One electron in NH₂⁸⁺, with neighbouring nuclei 1.65 bohr apart

Nuclei of charges 7, 1 and 1 are fixed with the last two 1.65 bohr from the first, at a right angle. In atomic units and in the continuum, an electron has h = −∇²/2 − Σ Zₖ/rₖ. Bound its lowest level E.

Final and intermediate bounds are rounded outwards (lower ones down, upper ones up), with their coefficients rounded in the safe direction and distances between nuclei down. Gaps come from the printed bounds.

1. The united atom. With kinetic shares 7/9, 1/9, 1/9, h is an average of atoms of charge 9, so E ≥ −9²/2 = −40.5.

2. A ball around each nucleus. For any vector field F, −∇² ≥ div F − F². Take F outward, of size Z(1 − x²) with x = r/a, in disjoint balls of radius a, and zero outside. In a ball that leaves the potential −W, with W ≤ Z²(1 − x²)²/2 + 2Zx/a + Σ Zₖ/(dₖ − ax), summed over the other nuclei at distances dₖ. That sum is convex, so it lies below its chord. The resulting quartic is convex for x ≥ 0.6, and below that x² − x⁴/2 ≥ 0.82x². Outside the balls the attraction is harmonic, so it peaks on a surface, where it's below W. Hence E ≥ −max W.
Nucleus 1, a = 1.155: the chord runs from 2/1.65 ≤ 1.213 to 2/0.495 ≤ 4.041, so
W ≤ 25.713 + 14.95x − 49x² + 49x⁴/2 ≤ max(25.713 + 14.95²/(4·40.18), 16.163) ≤ 27.11.
Nuclei 2 and 3, a = 0.495: the chord runs from 7/1.65 + 1/2.333 ≤ 4.672 to 7/1.155 + 1/1.838 ≤ 6.605, so
W ≤ 5.172 + 5.974x − x² + x⁴/2 ≤ max(5.172 + 0.6·5.974 − 0.36·0.82, 10.646) ≤ 10.65.
So E ≥ −27.11.

3. A trial state. Put e^(−s) at nucleus 1, with s = 7r. Its kinetic energy is (1/2)·7², and its potential is 7·v(s), with v = 1/s − (1/s + 1)e^(−2s).
Charge 7 at the centre: v = 1.
Charge 2 at distance 1.65: s = 11.55 and v ≥ 0.086580.
So E ≤ (1/2)·7² − 7·(7 + 2·0.086580) ≤ −25.71.

Result: −27.11 ≤ E ≤ −25.71. Relative to the trial state's total binding, 25.71, the gaps are 57.5% (united atom) and 5.4% (balls). The nuclei repel by 14/1.65 + 1/(1.65√2) ≥ 8.91, so the total is at least −18.2, above the −49/2 of separated nuclei.

Second case. Nuclei of charges 7, 1 and 1 are fixed with the last two 2 bohr from the first, at a right angle.

1. The united atom. As in the last case.

2. A ball around each nucleus.
Nucleus 1, a = 1.4: the chord runs from 2/2 = 1 to 2/0.6 ≤ 3.334, so
W ≤ 25.5 + 12.34x − 49x² + 49x⁴/2 ≤ max(25.5 + 12.34²/(4·40.18), 13.34) ≤ 26.45.
Nuclei 2 and 3, a = 0.6: the chord runs from 7/2 + 1/2.828 ≤ 3.854 to 7/1.4 + 1/2.228 ≤ 5.449, so
W ≤ 4.354 + 4.929x − x² + x⁴/2 ≤ max(4.354 + 0.6·4.929 − 0.36·0.82, 8.783) ≤ 8.79.
So E ≥ −26.45.

3. A trial state. Put e^(−s) at nucleus 1, with s = 7r. Its kinetic energy is (1/2)·7², and its potential is 7·v(s), with v = 1/s − (1/s + 1)e^(−2s).
Charge 7 at the centre: v = 1.
Charge 2 at distance 2: s = 14 and v ≥ 0.071428.
So E ≤ (1/2)·7² − 7·(7 + 2·0.071428) ≤ −25.49.

Result: −26.45 ≤ E ≤ −25.49. Relative to the trial state's total binding, 25.49, the gaps are 58.9% (united atom) and 3.8% (balls). The nuclei repel by 14/2 + 1/(2√2) ≥ 7.35, so the total is at least −19.1, above the −49/2 of separated nuclei.

Third case. Nuclei of charges 7, 1 and 1 are fixed with the last two 3 bohr from the first, at a right angle.

1. The united atom. As in the last case.

2. A ball around each nucleus.
Nucleus 1, a = 2.1: the chord runs from 2/3 ≤ 0.6667 to 2/0.9 ≤ 2.223, so
W ≤ 25.1667 + 8.223x − 49x² + 49x⁴/2 ≤ max(25.1667 + 8.223²/(4·40.18), 8.8897) ≤ 25.59.
Nuclei 2 and 3, a = 0.9: the chord runs from 7/3 + 1/4.242 ≤ 2.570 to 7/2.1 + 1/3.342 ≤ 3.633, so
W ≤ 3.07 + 3.286x − x² + x⁴/2 ≤ max(3.07 + 0.6·3.286 − 0.36·0.82, 5.856) ≤ 5.86.
So E ≥ −25.59.

3. A trial state. Put e^(−s) at nucleus 1, with s = 7r. Its kinetic energy is (1/2)·7², and its potential is 7·v(s), with v = 1/s − (1/s + 1)e^(−2s).
Charge 7 at the centre: v = 1.
Charge 2 at distance 3: s = 21 and v ≥ 0.047619.
So E ≤ (1/2)·7² − 7·(7 + 2·0.047619) ≤ −25.16.

Result: −25.59 ≤ E ≤ −25.16. Relative to the trial state's total binding, 25.16, the gaps are 61.0% (united atom) and 1.7% (balls). The nuclei repel by 14/3 + 1/(3√2) ≥ 4.90, so the total is at least −20.69, above the −49/2 of separated nuclei.